The low levels of He₂H₃⁶⁺ as an evenly spaced chain

Nuclei 1–5, of charges 1, 2, 1, 2, 1, are fixed on the z axis at 0, 0.8, 1.6, 2.4 and 3.2. An electron in ℝ³, at distances r₁, …, r₅ from them, has H = −½Δ − 1/r₁ − 2/r₂ − 1/r₃ − 2/r₄ − 1/r₅ in atomic units. Which levels lie below −2.205, and in what order?

Bounds are rounded outwards (lower ones down, upper ones up). Gaps come from the printed bounds.

The point group D∞h makes the sites within {1,5} and {2,4} equivalent. Sectors with axial angular momentum 0, 1, 2 are σ, π, δ, and g or u is the parity; πu and πg are 2-fold. The second level of σg is called 2σg. One s orbital on each of the 5 sites spans 3×σg and 2×σu, and the 15 p orbitals span 2×σg, 3×σu, 3×πu and 2×πg.

The table gives the distances Rᵢⱼ and, from their unrounded values, the potential of the other charges Zⱼ and ⟨H⟩ (rounded up) in each nucleus's own 1s orbital.
site | to 1 | to 2 | to 3 | to 4 | to 5 | Σ Zⱼ/Rᵢⱼ | 1s energy
1 | 0 | 0.8 | 1.6 | 2.4 | 3.2 | 4.27 | −3.77
2 | 0.8 | 0 | 0.8 | 1.6 | 2.4 | 4.17 | −5.89
3 | 1.6 | 0.8 | 0 | 0.8 | 1.6 | 6.25 | −4.80

By Birman–Schwinger, the levels below −(2.1)²/2 are as many as the eigenvalues above 2.1 of Σ ZᵢPᵢₙ/n, where Zᵢ is site i's charge and Pᵢₙ projects on its shell n of Sturmians (hydrogen orbitals with exponent 2.1) in the inner product of −½Δ + 2.205. Past shell N, replacing 1/n by 0 can only lower that count, and by 1/(N+1) only raise it. The larger count is finite once 7/(N+1) < 2.1, from N = 3 on. Interval arithmetic gives these numbers of levels in each sector, and of states in all:
N | σg | σu | πu | πg | others | states | time
2 | ≥1 | ≥1 | ≥0 | ≥0 | ≥0 | ≥2 | 10 ms
3 | 2–4 | 1–3 | 1–2 | 0–1 | 0–1 | 5–15 | 30 ms
4 | 3–4 | 1–2 | 1 | 0–1 | 0 | 6–10 | 30 ms
6 | 3 | 2 | 1 | 1 | 0 | 9 | 40 ms
Once angular momentum 3 has no level, the centrifugal term empties all higher ones. So exactly 9 states, not counting spin, lie below −2.205.

Moving the exponent from 2.1 until a count changes encloses each level E.
level | N=4 (90 ms) | N=8 (0.1 s) | N=20 (1.2 s) | functions | last gap/(−E)
1σg | [−6.62, −6.03] | [−6.467, −6.403] | [−6.4473, −6.4422] | 530 | 0.08%
2σg | [−3.96, −2.89] | [−3.721, −3.639] | [−3.7011, −3.6976] | 530 | 0.09%
3σg | [−2.96, −2.36] | [−2.735, −2.660] | [−2.7092, −2.7038] | 530 | 0.2%
1σu | [−5.85, −4.82] | [−5.59, −5.47] | [−5.5553, −5.5466] | 520 | 0.2%
2σu | [−3.15, −1.94] | [−2.79, −2.65] | [−2.7417, −2.7340] | 520 | 0.3%
1πu | [−3.44, −3.17] | [−3.392, −3.379] | [−3.38930, −3.38904] | 480 | 0.008%
1πg | [−2.66, −2.04] | [−2.542, −2.512] | [−2.53570, −2.53518] | 470 | 0.02%
Of 17 pairs of levels in different sectors, these columns order 12, 16 and 17. N = 20 proves 1σg < 1σu < 2σg < 1πu < 2σu < 3σg < 1πg.

The first excitation, to 1σu, costs between 0.886 and 0.901.

With all lengths times 2, N = 20 gives 1σg in [−4.177, −4.155], 1σu in [−4.064, −4.038], 2σg in [−3.0088, −2.9989], 1πu in [−2.33149, −2.33085], 2σu in [−2.372, −2.363], 3σg in [−2.229, −2.207] and 1πg in [−2.0281, −2.0266]. So on the way 1πu crosses 2σu.